Is Seidl's plan optimal for four electrons with a softened Coulomb repulsion?

On a continuous line, the unit cells from x = 0 to 12 have constant densities ρ = A 0.1, B 0.15, C 0.15, D 0.2, E 0.3, F 0.4, G 0.55, H 0.55, J 0.7, K 0.45, L 0.25, M 0.2. Pairs at distance d repel with w = 1/√(d² + 4). V is the least mean repulsion of any plan, a joint distribution of the 4 positions with density ρ.

Bounds on V are rounded outwards (lower ones down, upper ones up), and percentages come from the printed numbers. Numbers after “at least” are rounded down, and those after “within” up, as is the constant κ.

With ∫xρ = 27.75 and ∫x²ρ ≈ 221.63, the mean d² of a pair is at most (2/3)(221.63 − 770.06/4) ≈ 19.4, which would need a fixed centre of mass. As w is falling and convex in d², V ≥ 1.240.

The running totals of ρ are 0.1, 0.25, 0.4, 0.6, 0.9, 1.3, 1.85, 2.4, 3.1, 3.55, 3.8, 4. Seidl's plan puts particles where they reach t, t + 1, t + 2 and t + 3, for t uniform in (0, 1), moving linearly through
t | positions | repulsion, at the unrounded positions
0 | 0, 5.25, 7.27, 8.86 | 1.407
0.1 | 1, 5.5, 7.45, 9 | 1.474
0.25 | 2, 5.88, 7.73, 9.33 | 1.533
0.3 | 2.33, 6, 7.82, 9.44 | 1.555
0.4 | 3, 6.18, 8, 9.67 | 1.598
0.55 | 3.75, 6.45, 8.21, 10 | 1.648
0.6 | 4, 6.55, 8.29, 10.2 | 1.652
0.8 | 4.67, 6.91, 8.57, 11 | 1.633
0.85 | 4.83, 7, 8.64, 11.25 | 1.624
0.9 | 5, 7.09, 8.71, 11.5 | 1.616
1 | 5.25, 7.27, 8.86, 12 | 1.591
Integrating over t gives V ≤ 1.58099. The plan would be optimal if w were convex in d, but w is concave below d ≈ 1.41. The tangent at d = 2.55 stays under w down to 0, and using it on that stretch makes w convex and gives V ≥ 1.56676. The two differ because neighbours come within 1.55.

A plan on cell centres becomes a continuous one, with the same distances, when all particles slide together across their cells. This one gives V ≤ 1.601:
probability | cells | d | repulsion, rounded
0.1 | AFHK | 5, 7, 9, 2, 4, 2 | 0.186 + 0.137 + 0.108 + 0.354 + 0.224 + 0.354 = 1.363
0.15 | BFHK | 4, 6, 8, 2, 4, 2 | 0.224 + 0.158 + 0.121 + 0.354 + 0.224 + 0.354 = 1.435
0.05 | CFJJ | 3, 6, 6, 3, 3, 0 | 0.277 + 0.158 + 0.158 + 0.277 + 0.277 + 0.500 = 1.647
0.1 | CGHK | 4, 5, 7, 1, 3, 2 | 0.224 + 0.186 + 0.137 + 0.447 + 0.277 + 0.354 = 1.625
0.05 | DGHK | 3, 4, 6, 1, 3, 2 | 0.277 + 0.224 + 0.158 + 0.447 + 0.277 + 0.354 = 1.737
0.05 | DGJJ | 3, 5, 5, 2, 2, 0 | 0.277 + 0.186 + 0.186 + 0.354 + 0.354 + 0.500 = 1.857
0.05 | DGJK | 3, 5, 6, 2, 3, 1 | 0.277 + 0.186 + 0.158 + 0.354 + 0.277 + 0.447 = 1.699
0.05 | DGJL | 3, 5, 7, 2, 4, 2 | 0.277 + 0.186 + 0.137 + 0.354 + 0.224 + 0.354 = 1.532
0.2 | EGJL | 2, 4, 6, 2, 4, 2 | 0.354 + 0.224 + 0.158 + 0.354 + 0.224 + 0.354 = 1.668
0.05 | EGJM | 2, 4, 7, 2, 5, 3 | 0.354 + 0.224 + 0.137 + 0.354 + 0.186 + 0.277 = 1.532
0.05 | EHJM | 3, 4, 7, 1, 4, 3 | 0.277 + 0.224 + 0.137 + 0.447 + 0.224 + 0.277 = 1.586
0.1 | FHJM | 2, 3, 6, 1, 4, 3 | 0.354 + 0.277 + 0.158 + 0.447 + 0.224 + 0.277 = 1.737

For a lower bound, take any plan and round each coordinate up or down at random, independently and without bias, to a mesh of spacing h. That adds a variance of h²/6 on average, so if w″ ≤ κ the repulsion rises by at most κh²/6 for each pair, or κh² in all. Here w″ peaks at d² = 6, and κ = 0.0253 suffices. Whatever the plan, each cell's weight goes equally to its ends, giving node occupations m. So for any potential u on the nodes, the rounded plan costs at least the mesh bound, Σmu + min(repulsion − Σu), minimized over all their configurations. For h = 1, with an optimal u rounded:
x = 0, 1, 2, 3, 4, 5, 6, 7, 8, 9, 10, 11, 12: m = 0.05, 0.125, 0.15, 0.175, 0.25, 0.35, 0.475, 0.55, 0.625, 0.575, 0.35, 0.225, 0.1; u = 0, 0.071, 0.146, 0.248, 0.383, 0.518, 0.628, 0.699, 0.678, 0.623, 0.454, 0.304, 0.169
Rounded down, Σmu is 2.0601 and the minimum is −0.4781, with particles at 5, 7, 9 and 11.

Finer meshes, with upper bounds from sliding plans across cells of side h (the best of which stands for V in gap/V), give
h | nodes | mesh bound | κh², rounded up | V ≥ | V ≤ | gap/V | time
1 | 13 | 1.582 | 0.026 | 1.556 | 1.601 | 2.8% | 0.01 s
1/2 | 25 | 1.5802 | 0.0064 | 1.5738 | 1.5868 | 0.82% | 0.03 s
1/4 | 49 | 1.58095 | 0.00159 | 1.57936 | 1.58220 | 0.18% | 0.3 s
1/8 | 97 | 1.58104 | 0.00040 | 1.58064 | 1.58126 | 0.039% | 3 s

The best of these bounds are 1.58064 ≤ V ≤ 1.58099, so Seidl's plan is within 0.023%, but not proved optimal. Changing the range in w = 1/√(d² + s), and taking the better of the mesh h = 1/8 and the bounds from Seidl's plan:
s | V ≥ | V ≤ | Seidl's plan | which is
0.25 | 2.0182 | 2.0183 | 2.0183 | optimal, as the tangent at d = 0.64 leaves w unchanged at all its distances
1 | 1.8909 | 1.8910 | 1.8910 | optimal, as the tangent at d = 1.28 leaves w unchanged at all its distances
9 | 1.31649 | 1.31679 | 1.31840 | too high by at least 0.12%
36 | 0.84085 | 0.84094 | 0.84554 | too high by at least 0.54%